Testing six moments of two qubits

X, Y, Z are Pauli matrices. Does any state have these means?
  (a) ⟨X₂⟩ = 0.8, ⟨Z₁⟩ = 0, ⟨Z₂⟩ = 0.6, ⟨X₁X₂⟩ = 0.8, ⟨Y₁Y₂⟩ = 0.2, ⟨Z₁X₂⟩ = 0
  (b) ⟨X₂⟩ = −1, ⟨Z₁⟩ = −0.1, ⟨Z₂⟩ = 0.6, ⟨X₁X₂⟩ = −0.8, ⟨Y₁Y₂⟩ = −0.1, ⟨Z₁X₂⟩ = 0.1
  (c) ⟨X₂⟩ = 0.8, ⟨Z₁⟩ = −0.2, ⟨Z₂⟩ = 0, ⟨X₁X₂⟩ = −1, ⟨Y₁Y₂⟩ = 0.5, ⟨Z₁X₂⟩ = 0
  (d) ⟨X₂⟩ = 0, ⟨Z₁⟩ = −0.2, ⟨Z₂⟩ = 0, ⟨X₁X₂⟩ = −0.7, ⟨Y₁Y₂⟩ = −1, ⟨Z₁X₂⟩ = 0.6

(a) For A = x₁ + x₂·Z₂ + x₃·iY₁Z₂ + x₄·iX₁Y₂ + x₅·Y₁Y₂ with real x, every state has ⟨A†A⟩ = xᵀMx ≥ 0. Here Mᵢⱼ is the real part of ⟨Oᵢ†Oⱼ⟩, for the operators O in A:
  M₁₁ = 1; M₁₂ = ⟨Z₂⟩; M₁₃ = 0; M₁₄ = 0; M₁₅ = ⟨Y₁Y₂⟩
  M₂₂ = 1; M₂₃ = 0; M₂₄ = ⟨X₁X₂⟩; M₂₅ = 0
  M₃₃ = 1; M₃₄ = −⟨Z₁X₂⟩; M₃₅ = −⟨X₂⟩
  M₄₄ = 1; M₄₅ = ⟨Z₁⟩
  M₅₅ = 1
With the given numbers, M = [[1, 0.6, 0, 0, 0.2], [0.6, 1, 0, 0.8, 0], [0, 0, 1, 0, −0.8], [0, 0.8, 0, 1, 0], [0.2, 0, −0.8, 0, 1]]. No principal 2 × 2 minor is negative. Completing squares,
  5xᵀMx = (1/5)(5x₃ − 4x₅)² + (1/5)(4x₂ + 5x₄)² + (1/5)(5x₁ + 3x₂)² + (1/45)(5x₁ + 9x₅)² − (5/9)x₁².

The squared forms are independent, so a negative coefficient makes xᵀMx negative for some x, and no state has these means. For example, A = 2 − 3Z₂ − iY₁Z₂ + 2iX₁Y₂ − Y₁Y₂ demands 19 − 12⟨Z₂⟩ − 4⟨Y₁Y₂⟩ − 12⟨X₁X₂⟩ + 4⟨Z₁X₂⟩ − 2⟨X₂⟩ − 4⟨Z₁⟩ ≥ 0, but 19 − 12·0.6 − 4·0.2 − 12·0.8 − 2·0.8 = −0.2.

(b) With the given numbers, M = [[1, 0.6, 0, 0, −0.1], [0.6, 1, 0, −0.8, 0], [0, 0, 1, −0.1, 1], [0, −0.8, −0.1, 1, −0.1], [−0.1, 0, 1, −0.1, 1]]. Completing squares,
  10xᵀMx = (2/5)(3x₁ + 5x₂ − 4x₄)² + (1/10)(10x₃ − x₄ + 10x₅)² + (1/350)(48x₁ + 35x₄)² − (1/5600)(32x₁ + 175x₅)² + (175/32)x₅².

No state has these means: A = 2 − 3Z₂ − 3iY₁Z₂ − 2iX₁Y₂ + 3Y₁Y₂ demands 35 − 12⟨Z₂⟩ + 12⟨Y₁Y₂⟩ + 12⟨X₁X₂⟩ − 12⟨Z₁X₂⟩ + 18⟨X₂⟩ − 12⟨Z₁⟩ ≥ 0, but 35 − 12·0.6 + 12·(−0.1) + 12·(−0.8) − 12·0.1 + 18·(−1) − 12·(−0.1) = −1.

(c) With the given numbers, M = [[1, 0, 0, 0, 0.5], [0, 1, 0, −1, 0], [0, 0, 1, 0, −0.8], [0, −1, 0, 1, −0.2], [0.5, 0, −0.8, −0.2, 1]]. Completing squares,
  10xᵀMx = 10(x₂ − x₄)² + (5/2)(2x₁ + x₅)² + (2/5)(5x₃ − 4x₅)² + (1/110)(−20x₄ + 11x₅)² − (40/11)x₄².

No state has these means: A = 1 − 2Z₂ − iY₁Z₂ − 2iX₁Y₂ − 2Y₁Y₂ demands 14 − 4⟨Z₂⟩ − 4⟨Y₁Y₂⟩ + 8⟨X₁X₂⟩ − 4⟨Z₁X₂⟩ − 4⟨X₂⟩ + 8⟨Z₁⟩ ≥ 0, but 14 − 4·0.5 + 8·(−1) − 4·0.8 + 8·(−0.2) = −0.8.

(d) With the given numbers, M = [[1, 0, 0, 0, −1], [0, 1, 0, −0.7, 0], [0, 0, 1, −0.6, 0], [0, −0.7, −0.6, 1, −0.2], [−1, 0, 0, −0.2, 1]]. Completing squares,
  10xᵀMx = 10(x₁ − x₅)² + (2/5)(5x₃ − 3x₄)² + (1/10)(10x₂ − 7x₄)² + (1/6)(3x₄ − 4x₅)² − (8/3)x₅².

No state has these means: A = 2 + Z₂ + iY₁Z₂ + iX₁Y₂ + 2Y₁Y₂ demands 11 + 4⟨Z₂⟩ + 8⟨Y₁Y₂⟩ + 2⟨X₁X₂⟩ − 2⟨Z₁X₂⟩ − 4⟨X₂⟩ + 4⟨Z₁⟩ ≥ 0, but 11 + 8·(−1) + 2·(−0.7) − 2·0.6 + 4·(−0.2) = −0.4.